Rotational levels of ²³Na¹²C⁻ up to J = 80

For the ³Σ⁻ state of ²³Na¹²C⁻, with electron spin ignored, let ρ = r/(2.374 Å) > 0 be the scaled bond length and z = 1 − 1/ρ. At rotational quantum number J, in cm⁻¹,

H_J = 0.3794(−d²/dρ² + J(J + 1)/ρ²) + V, V = 71200z² − 95000z³ − 36000z⁴ + 91000z⁵ + 480000z⁶.

The constant B = 0.3794 belongs to the reduced mass 7.8845 u. V was fitted to B3LYP/def2-TZVPPD energies from 2.04 to 3.07 Å (rms error 0.9 cm⁻¹ about its unrounded minimum) and made to keep a single well outside that range; the rounded numbers define H_J.

Bound the lowest eigenvalue E(J) for J ≤ 80, and the rotational constant B₀ = 0.3794⟨1/ρ²⟩ of the J = 0 state. All claims are about this model, not about experiment.

Bounds, including the coefficients of linear ones, the range of B₀'s percentage change and any figure marked "at least", are rounded outwards (lower ones down, upper ones up). Gaps and percentages come from the printed numbers.

By Sturm's theorem V ≥ 44740(z − 0.00044)² − 0.03 for all z < 1. The right side is Kratzer's potential, 44740/ρ² − 89440.63/ρ + 44700.61. Its 1/ρ² term joins the centrifugal one, leaving a Coulomb problem at any J. With g = 44740/0.3794 = 117923.036 and n = ½ + √(g + (J + ½)²),

E(J) ≥ 44740·0.99956²·(1 − g/n²) − 0.03.

At J = 0, n = 343.899602 and E ≥ 129.9; at J = 80, n = 353.208501 and E ≥ 2448.3. The curve 43700(z + 0.003)² − 2, also under V and with its own g = 115181.866, gives a lower bound β on the next level when n is raised by 1.

Trial functions ρ^p exp(−bρ) have rational moments. For J = 0 take p = 432 and b = 430, so that (864 − k)⟨zᵏ⁺¹⟩ = (4 − 2k)⟨zᵏ⟩ + k⟨zᵏ⁻¹⟩ and ⟨z⟩ = 0.00463, ⟨z²⟩ = 0.0011695, ⟨z³⟩ = 1.074×10⁻⁵, ⟨z⁴⟩ = 4.05×10⁻⁶, ⟨z⁵⟩ = 3.11×10⁻⁸ and ⟨z⁶⟩ = 2.34×10⁻⁸. The kinetic energy is 0.3794·430²/863 = 81.287 and ⟨V⟩ = 83.267 − 1.020 − 0.146 + 0.003 + 0.011. The sum ε, rounded up below, is an upper bound, and with the variance σ² Temple's lower bound is ε − σ²/(β − ε).

J | Kratzer's bound | p | b | ε | σ² | β | Temple's bound
0 | 129.9 | 432 | 430 | 163.41 | 82.0 | 384.1 | 163.03
20 | 287.9 | 430 | 427 | 321.11 | 83.0 | 541.7 | 320.72
40 | 740.4 | 425.8 | 420 | 775.11 | 83.2 | 993.2 | 774.72
60 | 1469.7 | 418.35 | 408 | 1513.35 | 83.4 | 1720.4 | 1512.94
80 | 2448.3 | 406.64 | 390 | 2515.49 | 83.6 | 2695.3 | 2515.02

At J = 80 the gap between the bounds, relative to the rotational energy 2352, is 2.9% with Kratzer's curve (200 ms) and 0.020% with Temple's (80 ms, given β). Mixing in the powers ρ^(p−2) to ρ^(p+2) gives [2515.3883, 2515.3894], or 4.7×10⁻⁵% (5 ms, given β, p and b), and with ρ^(p−4) to ρ^(p+4) the gap is 8.5×10⁻⁸% (7 ms). Those nine functions give 163.318390 ≤ E(0) ≤ 163.318392, 321.018925 ≤ E(20) ≤ 321.018927, 775.017027 ≤ E(40) ≤ 775.017029, 1513.256428 ≤ E(60) ≤ 1513.256429 and 2515.389247 ≤ E(80) ≤ 2515.389249.

H_J is linear in λ = J(J + 1), so E is a minimum of linear functions and concave in λ. It lies above the chord from λ = 0 to 6480, and below the line given by the J = 0 trial function, whose ⟨1/ρ²⟩ is 860²/(864·863). For all 81 values of J at once,

163.318 + 0.362973λ ≤ E(J) ≤ 163.41 + 0.376331λ.

At J = 40 (λ = 1640) this reads 758.59372 ≤ E ≤ 780.59284. The chord loses 16 there, against 35 for Kratzer's curve.

B₀ is the slope at λ = 0, so it lies between the slopes of the chords on either side. The operator is just as well defined for the unphysical λ = ±¼. Thirteen functions give E ≥ 163.22430835 at λ = −¼, E ≤ 163.31839152 at 0 and E ≥ 163.41247442 at ¼, so 0.3763316 ≤ B₀ ≤ 0.3763327. Zero-point motion thus changes the rotational constant of ²³Na¹²C⁻ by −0.8088% to −0.8084%. Dunham's first-order estimate, with ω = 2√(0.3794·71200) and a₁ = −95000/71200 − 2, is B + 3B²(1 + a₁)/ω = 0.376333463, too high by at least 7.6×10⁻⁷.

Concavity also makes the rigid rotor E(0) + B₀λ an upper bound. Its certified excess, beside the usual centrifugal estimate (0.3794²/71200)λ², is:

J | excess | estimate
20 | [0.35873, 0.35921] | 0.35663
40 | [5.4851, 5.4870] | 5.4375
60 | [27.4356, 27.4397] | 27.082
80 | [86.5579, 86.5651] | 84.89

At J = 80 the estimate is too low by at least 1.6.

Gaps and ratios use the printed bounds unless stated. Intermediate decimals and uncertified values are each rounded from full precision.